An electron outside a charged metal sphere

The sphere has radius a = 7 and charge 2, and the electron has ℓ = 4. At height z, with the centrifugal term included, v = 0.25/z − 0.25/(z + 14) − 13.5/(z + 7)² + 2/(z + 7). In atomic units H = −½ d²/dz² + V on the continuum z > 0, with a hard wall at 0 and V = −v. Enclose E, the lowest level.

Bounds are rounded outwards (lower ones down, upper ones up). Gaps and percentages come from the printed numbers.

Near 0, v ≈ 0.25/z − 3/392, and far out v ≈ 2/(z + 7) − 10/(z + 7)² + 171.5/(z + 7)⁴.

The positive function ψ = z (z + 0.2)^(−0.026) exp(−0.2z) has
  Hψ/ψ = V − 0.02 + 0.33/z − 0.1352/(z + 0.2) − 0.013338/(z + 0.2)².
Interval arithmetic shows that this exceeds −0.0907 everywhere, so by Barta's theorem E does too.
Some values, each from the unrounded v:
z | z·v | V | Hψ/ψ
0.2 | 0.250 | −1.25 | −0.0411
0.7 | 0.261 | −0.372 | −0.0874
2 | 0.330 | −0.165 | −0.0841
3 | 0.401 | −0.134 | −0.0872
5 | 0.549 | −0.110 | −0.0903
7 | 0.685 | −0.0978 | −0.0897
10 | 0.855 | −0.0855 | −0.0859
20 | 1.21 | −0.0607 | −0.0709
30 | 1.41 | −0.0468 | −0.0603

Temple's E ≥ ⟨H⟩ − variance/(ρ − ⟨H⟩) needs a floor ρ under all but one level. Counting nodes in a staircase below V gives ρ = −0.0576. The trial φ = z exp(−0.25z) has Hφ = z (−0.03125)exp(−0.25z) + (V + 0.25/z)φ, so ⟨H⟩ ≈ 0.03125 − 0.11770 = −0.08645, the first term being kinetic, with variance 8.78e-5. Subtracting 8.78e-5/0.0289 gives E ≥ −0.0895.

Lehmann's and Ritz's bounds from z (1 + (α − 0.25)z)exp(−αz), with a geometric sequence of α chosen afresh in each row. The moments (uncertified) are Ritz's, and the variance is that of the mixture with the highest Temple bound. Gaps are relative to the binding at the best upper bound.
functions | first α | ratio | ⟨z⟩ | ⟨v⟩ | variance | lower | upper | gap/binding | seconds, given the α
1 | 0.25 | – | 6.00 | 0.118 | 8.8e-5 | −0.0895 | −0.0864 | 0.036 | 0.007
2 | 0.33 | 1.3 | 6.53 | 0.112 | 1.5e-7 | −0.0871269 | −0.0871218 | 5.9e-5 | 0.009
3 | 0.33 | 1.3 | 6.52 | 0.112 | 1.2e-7 | −0.0871260 | −0.0871219 | 4.7e-5 | 0.01
5 | 0.3 | 1.2 | 6.52 | 0.112 | 2.0e-9 | −0.087122814 | −0.087122764 | 5.7e-7 | 0.09

So −0.087122814 ≤ E ≤ −0.087122764. Half of the variance comes from z < 1.6 with one function, and from z < 3.5 with 5. Relative to the binding energy, the earlier lower bound falls short of the best upper one by 4.1% (Barta). The state is bound by about 2370 meV, 0.35 nm above the wall on average.

Some low levels:
level | lower | upper
1 | −0.087123 | −0.087122
2 | −0.056442 | −0.056441
3 | −0.040575 | −0.040572
4 | −0.030793 | −0.030790